Effective mass along ∇x from the ground state's density, in a tetragonal lattice with space group P4

In the infinite continuum, H = −∇² + (∇²√ρ)/√ρ has ground state √ρ, where

ρ = 1 − 0.1 C₁ + 0.35 C₂ − 0.08 C₃
C₁ = sin z
C₂ = cos x cos z + cos y cos z
C₃ = cos(2x − y) + cos(x + 2y)

The coordinates are the phases of the reciprocal basis vectors, in which ∇² = ∂x² + ∂y² + 1.5∂z². For small k along ∇x the lowest band is φ|k|². Bound φ = m/m*, which is also a mean-field condensate's superfluid fraction at this density.

Bounds are rounded outwards (lower ones down, upper ones up). Percentages come from the printed numbers.

For periodic u, the state √ρ exp(iκ(x + u)) has energy κ²J, where J = ⟨ρ|∇(x + u)|²⟩ is a mean over the cell. The best u is exact to order κ², so φ = min J. Subdividing the cell proves 0.13 ≤ ρ ≤ 1.87, so φ ≥ 0.13. By Cauchy–Schwarz, any conserved current also gives a lower bound. A uniform one gives φ ≥ 1/⟨1/ρ⟩ ≥ 0.90, and straight streamlines (Leggett) the mean of each line's harmonic mean, φ ≥ 0.95. At fixed x, ρ averages to 1, so no u(x) improves on φ ≤ 1.

Any u has a residual r = ∇·ρ∇(x + u), and correcting it would lower J by exactly ⟨r (−∇·ρ∇)⁻¹ r⟩. Replacing ρ there by its extremes puts the minimum between J − R/0.13 and J − R/1.87, where R = ⟨r (−∇²)⁻¹ r⟩. These 24 waves are needed, with −∇²f = tf:

wave | t | mean square
f₁ = sin x cos z | 2.5 | 1/4
f₂ = sin(2x − y) | 5 | 1/2
f₃ = sin(x + 2y) | 5 | 1/2
f₄ = sin(x + y) | 2 | 1/2
f₅ = sin(x − y) | 2 | 1/2
f₆ = sin(x + y) cos z | 3.5 | 1/4
f₇ = sin(x − y) cos z | 3.5 | 1/4
f₈ = sin 2x | 4 | 1/2
f₉ = sin 2x cos z | 5.5 | 1/4
f₁₀ = sin 2y cos z | 5.5 | 1/4
f₁₁ = sin(2x − y) sin z | 6.5 | 1/4
f₁₂ = sin(x + 2y) sin z | 6.5 | 1/4
f₁₃ = sin x sin 2z | 7 | 1/4
f₁₄ = sin(x + y) cos 2z | 8 | 1/4
f₁₅ = sin(x − y) cos 2z | 8 | 1/4
f₁₆ = sin(2x + 2y) cos z | 9.5 | 1/4
f₁₇ = sin(2x − 2y) cos z | 9.5 | 1/4
f₁₈ = sin(3x + y) | 10 | 1/2
f₁₉ = sin 2x cos 2z | 10 | 1/4
f₂₀ = sin(x − 3y) | 10 | 1/2
f₂₁ = sin(3x − y) cos z | 11.5 | 1/4
f₂₂ = sin(x + 3y) cos z | 11.5 | 1/4
f₂₃ = sin(4x − 2y) | 20 | 1/2
f₂₄ = sin(2x + 4y) | 20 | 1/2

∇x·∇C₁ = 0, ∇x·∇C₂ = −f₁ and ∇x·∇C₃ = −2 f₂ − f₃. So u = 0 has r = −0.35 f₁ + 0.16 f₂ + 0.08 f₃ and R = 0.35²×(1/4)/2.5 + 0.16²×(1/2)/5 + 0.08²×(1/2)/5 ≈ 0.01545, giving 0.881 ≤ φ ≤ 0.992, which gains nothing from below. Next vary u in f₁, f₂ and f₃.

−∇·(C₁∇f₁) = 2 f₁₃
−∇·(C₂∇f₁) = (1/4) f₄ + (1/4) f₅ + (1/2) f₈ + f₁₄ + f₁₅ + (5/4) f₁₉
−∇·(C₃∇f₁) = −(1/4) f₇ − (3/4) f₁₀ + (7/4) f₁₆ + (9/4) f₂₁
−∇·(C₁∇f₂) = 5 f₁₁
−∇·(C₂∇f₂) = (3/2) f₇ + 2 f₉ + 3 f₁₇ + (7/2) f₂₁
−∇·(C₃∇f₂) = (5/2) f₁₈ + (5/2) f₂₀ + 5 f₂₃
−∇·(C₁∇f₃) = 5 f₁₂
−∇·(C₂∇f₃) = (3/2) f₆ + 2 f₁₀ + 3 f₁₆ + (7/2) f₂₂
−∇·(C₃∇f₃) = (5/2) f₁₈ − (5/2) f₂₀ + 5 f₂₄

With coefficients c₁, c₂ and c₃, J = 1 + 0.175 c₁ − 0.16 c₂ − 0.08 c₃ + 0.625 c₁² + 2.5 c₂² + 2.5 c₃². Near its minimum, u = −0.14 f₁ + 0.03 f₂ + 0.02 f₃ has J ≈ 0.98460 and
r = 0.01 f₂ − 0.02 f₃ + 0.01225 f₄ + 0.01225 f₅ − 0.0105 f₆ − 0.01295 f₇ + 0.0245 f₈ − 0.021 f₉ − 0.0056 f₁₀ + 0.015 f₁₁ + 0.01 f₁₂ − 0.028 f₁₃ + 0.049 f₁₄ + 0.049 f₁₅ − 0.0406 f₁₆ − 0.0315 f₁₇ + 0.01 f₁₈ + 0.06125 f₁₉ + 0.002 f₂₀ − 0.06195 f₂₁ − 0.0245 f₂₂ + 0.012 f₂₃ + 0.008 f₂₄.
Then R ≈ 0.0007021 (its largest parts being 13% from f₁₉, 12% from f₂₁ and 11% from f₈), so 0.9791 ≤ φ ≤ 0.9843. The best u has the symmetry of ∇x·∇ρ, and all such waves up to a cutoff give:

symmetrized waves in u | J ≤ | φ ≥ | φ ≤ | width/(1 − φ) | time
18 with t ≤ 5 | 0.9844 | 0.9805 | 0.9842 | 23% | 1 ms
40 with t ≤ 8 | 0.9842 | 0.9818 | 0.9840 | 14% | 4 ms
94 with t ≤ 14.5 | 0.98382 | 0.98352 | 0.98380 | 1.7% | 13 ms
208 with t ≤ 25 | 0.983765 | 0.983724 | 0.983762 | 0.23% | 5 ms
346 with t ≤ 34 | 0.9837575 | 0.9837475 | 0.9837568 | 0.057% | 28 ms

So 1.0165113 ≤ m*/m ≤ 1.0165211. Second order in ρ − 1 gives 1 − 0.01545, which is provably too high, by about 4.9% of 1 − φ. Along ∇z, φ lies in [0.9554, 0.9555], so that direction is heavier.

Changing the modulation gives:

ρ | second order | certified φ
1 − 0.05 C₁ + 0.175 C₂ − 0.04 C₃ | 0.9961 | [0.9960, 0.9961]
1 + 0.35 C₂ − 0.08 C₃ | 0.9846 | [0.9837, 0.9839]
1 − 0.1 C₁ − 0.08 C₃ | 0.9968 | [0.9967, 0.9968]
1 − 0.1 C₁ + 0.35 C₂ | 0.9878 | [0.9872, 0.9873]